Four protons and five neutrons in the 0h11/2 shell with a delta force: bounds on the lowest I = 29/2, T = 1/2 level

Four protons and five neutrons occupy one j = 11/2 orbit, a finite basis of 24 states. In MeV,
H = −2 n₀ − 2.04 n₁ − 0.49 n₂ − 0.85 n₃ − 0.26 n₄ − 0.64 n₅ − 0.16 n₆ − 0.61 n₇ − 0.11 n₈ − 0.71 n₉ − 0.06 n₁₀ − 1.32 n₁₁,
where n_J counts the pairs of angular momentum J = 0, …, 11 (isospin 1 for even J, 0 for odd). The pair energies are those of an attractive contact force whose spin-triplet strength is 2 times its singlet strength, scaled and rounded. Bound E, the lowest of the 403 levels with total spin I = 29/2 and isospin T = 1/2.

Bounds are rounded outwards (lower ones down, upper ones up), and the certificate's collected terms down. Gaps and percentages come from the printed numbers.

⟨H⟩ depends only on the mean n_J ≥ 0, so minimizing it under any conditions that every state obeys bounds E from below. There are 9·8/2 = 36 pairs, so E ≥ 36·(−2.04) = −73.44. Written as a sum over pairs, T² fixes Y = n₀ + n₂ + n₄ + n₆ + n₈ + n₁₀ at T(T + 1)/2 + 3·9·7/8 = 24. Likewise I² fixes X = 2 n₁ + 6 n₂ + 12 n₃ + 20 n₄ + 30 n₅ + 42 n₆ + 56 n₇ + 72 n₈ + 90 n₉ + 110 n₁₀ + 132 n₁₁ at I(I + 1) + 9·7·j(j + 1) = 899/4 + 9009/4 = 2477. These sum rules give −48.10, at n₀ ≈ 15.88, n₁₀ ≈ 8.12 and n₁₁ = 12.

The square of the rank-k multipole operator (k = 2, …, 11) can't be negative. Recoupled into pairs, it is G_k = 9 + 2 Σ R_k(J) n_J ≥ 0, with R_k(J) = −12(−1)^J{11/2 11/2 J; 11/2 11/2 k} (a 6j symbol). The isovector one (k ≥ 1) is G′_k = 27 + 2 (Σ_(J even) − 3 Σ_(J odd)) R_k(J) n_J ≥ 0. The SO(5) quasi-spin Casimir gives n₀ = [(9 − v)(21 − v)/4 + t(t + 1) − 3/4]/12 at seniority v and reduced isospin t. State counting allows (v, t) = (3, 1/2), (5, 5/2), (5, 3/2), (5, 1/2) and (7, 3/2), with n₀ = 9/4, 2, 19/12, 4/3 and 5/6, and two more, down to 0, so n₀ ≤ 9/4.

Of these 22 inequalities the minimum violates twelve. Each step imposes the violated one that raises the bound most. Only the closest runners-up are named, and bounds come from the unrounded minima.
1. Imposing n₀ ≤ 9/4 gives E ≥ −29.95, at n₀ = 9/4, n₁ ≈ 11.53, n₁₀ = 87/4 and n₁₁ ≈ 0.465. In its place, G₅ (which was −26) would give −35.71, G₇ (which was −24) would give −36.20 and G₉ (which was −23) would give −36.22.
2. G₃ = 9 − (6006 n₀ + 4998 n₁ + 3198 n₂ + 1006 n₃ − 1058 n₄ − 2450 n₅ − 2730 n₆ − 1722 n₇ + 294 n₈ + 2358 n₉ + 2574 n₁₀ − 2178 n₁₁)/3003 is −33.0 there. Imposing G₃ ≥ 0 gives E ≥ −27.05, at n₀ = 9/4, n₂ ≈ 11.52, n₆ ≈ 4.43, n₁₀ ≈ 5.80 and n₁₁ = 12. In its place, G₅ (which was −23) would give −27.99, G′₁₁ (which was −36) would give −28.11 and G′₂ (which was −36) would give −28.27.
3. G′₁ = 27 − (286 n₀ − 834 n₁ + 262 n₂ − 714 n₃ + 206 n₄ − 498 n₅ + 118 n₆ − 186 n₇ − 2 n₈ + 222 n₉ − 154 n₁₀ + 726 n₁₁)/143 is −56.9 there. Imposing G′₁ ≥ 0 gives E ≥ −26.97, at n₀ = 9/4, n₁ ≈ 3.915, n₂ ≈ 3.759, n₆ ≈ 8.819, n₁₀ ≈ 9.173 and n₁₁ ≈ 8.085. In its place, G₁₁ (which was −9.6) would give −27.00.
4. G′₂ = 27 + (10010 n₀ − 27510 n₁ + 7562 n₂ − 15990 n₃ + 2690 n₄ + 210 n₅ − 2590 n₆ + 13314 n₇ − 5110 n₈ + 12090 n₉ − 550 n₁₀ − 18150 n₁₁)/5005 is −19.2 there. Imposing G′₂ ≥ 0 gives E ≥ −24.63, at n₀ = 9/4, n₁ ≈ 2.57, n₂ ≈ 4.75, n₆ ≈ 7.31, n₇ ≈ 2.31, n₁₀ ≈ 9.70 and n₁₁ ≈ 7.13. In its place, G′₁₁ (which was −2.4) would give −26.40.
5. G₅ = 9 − (14586 n₀ + 8466 n₁ − 102 n₂ − 5950 n₃ − 5695 n₄ − 307 n₅ + 4953 n₆ + 4269 n₇ − 2445 n₈ − 5625 n₉ + 4851 n₁₀ − 1089 n₁₁)/7293 is −10.1 there. Imposing G₅ ≥ 0 gives E ≥ −24.62, at n₀ = 9/4, n₁ ≈ 2.76, n₂ ≈ 1.28, n₄ ≈ 8.57, n₆ ≈ 1.26, n₇ ≈ 1.98, n₁₀ ≈ 10.63 and n₁₁ ≈ 7.26.
6. G′₄ = 27 + (6006 n₀ − 12978 n₁ + 1614 n₂ + 3174 n₃ − 2593 n₄ + 7035 n₅ − 525 n₆ − 4977 n₇ + 2373 n₈ − 999 n₉ − 2871 n₁₀ − 3267 n₁₁)/3003 is −8.7 there. Imposing G′₄ ≥ 0 gives E ≥ −24.26, at n₀ = 9/4, n₁ ≈ 2.27, n₂ ≈ 2.32, n₄ ≈ 7.20, n₅ ≈ 1.43, n₆ ≈ 1.50, n₇ ≈ 0.892, n₁₀ ≈ 10.74 and n₁₁ ≈ 7.41.
Now all 22 hold. For a certificate, subtract the conditions with rounded multipliers, collect terms, and give all 36 pairs the lowest coefficient:
H ≥ H − 1.324 (9/4 − n₀) − 0.1959 G₃ − 0.0666 G′₁ − 0.1127 G′₂ − 0.03978 G₅ − 0.04096 G′₄ − 0.8896 (Y − 24) − 0.004484 (X − 2477)
≥ 21.4101 − 1.2684 n₀ − 1.2687 n₁ − 1.2688 n₂ − 0.8865 n₃ − 1.2687 n₄ − 1.2687 n₅ − 1.2686 n₆ − 1.2687 n₇ − 1.2349 n₈ − 1.1457 n₉ − 1.2687 n₁₀ − 1.2686 n₁₁
≥ 21.4101 − 36·1.2688 ≥ −24.27. The unrounded certificate, which isn't printed, proves the stronger −24.26.
Leaving out one group at a time, the linear program falls to −26.82 without the G′_k, to −25.71 without the odd-rank G_k and to −24.82 without seniority, and can spare the even-rank G_k.

Trial states in this sector bound E from above. One of greatest G₂, with n_J ≈ 0.80, 0.73, 3.25, 1.38, 4.45, 1.35, 3.29, 1.13, 3.68, 1.73, 8.53, 5.68, gives E ≤ −18.73. The best I = 29/2, T = 1/2 vector in 4,510 determinants (0.3 s), with n_J ≈ 1.76, 0.93, 2.34, 0.91, 3.01, 1.12, 3.92, 1.60, 5.21, 2.58, 7.76, 4.86, gives E ≤ −19.72. The best vector's excess of 4.55 MeV over −24.27 comes from the certificate's terms (multiplier times value in the unrounded state), led by 0.1127·12.3 for G′₂ (30%), 0.04096·16.0 for G′₄ (14%), 1.324·0.489 for (9/4 − n₀) (14%), 0.0666·7.34 for G′₁ (11%) and 0.1959·1.93 for G₃ (8%). The other 23% is rounding and smaller terms.

For O of the form a†a†a† (T1) or a†a†a (T2), the three-body terms of O†O + OO† ≥ 0 cancel, which leaves 61 matrix conditions on the n_J, of size ≤ 12. Step 6 violates 27, above all T2 at rank 7/2 and isospin 1/2. That one implies −20 n₁ + 16 n₂ + 16 n₃ + 15 n₄ + 15 n₅ + 6 n₆ − 2 n₇ + 23 n₈ + 84 n₉ − 22 n₁₀ − 19 n₁₁ ≥ 0, where step 6 has −249, and this cut alone gives −23.92. With all 61, a minimum (uncertified) has n_J ≈ 2.25, 1.49, 2.26, 0.53, 3.13, 0.89, 3.80, 1.24, 4.90, 2.26, 7.66, 5.59.
conditions | E ≥ | gap | time
sum rules | −48.10 | 666% | <1 ms
linear program | −24.26 | 107% | 3 ms
+ T1 | −24.10 | 103% | 50 ms
+ T2 | −21.83 | 50% | 90 ms
Gaps to the upper bound are shares of the 4.26 MeV of binding below −15.46, the mean energy of all T = 1/2 states. So −21.83 ≤ E ≤ −19.72 MeV, with the lower bound from the T2 row, whose own certificate isn't printed.

Nearby spins have these numbers of levels, two lower bounds and upper bound.
I | levels | linear program | + T1, T2 | E ≤
21/2 | 545 | −25.06 | −22.55 | −20.00
23/2 | 523 | −24.94 | −22.40 | −20.01
25/2 | 489 | −24.52 | −22.18 | −19.79
27/2 | 448 | −24.66 | −22.06 | −19.84
29/2 | 403 | −24.26 | −21.83 | −19.72
31/2 | 359 | −24.13 | −21.64 | −19.81
33/2 | 308 | −23.10 | −21.03 | −18.89
35/2 | 265 | −23.49 | −21.14 | −18.99
A further trial vector, of unrestricted spin, puts the lowest T = 1/2 level at or below −21.92. Run on all 34 possible spins, listed or not, the linear program leaves I ≤ 43/2 for it, the least bound among the rest being −21.66 at I = 45/2. Adding T1 and T2 leaves I ≤ 27/2, the least bound among the rest being −21.83 at I = 29/2.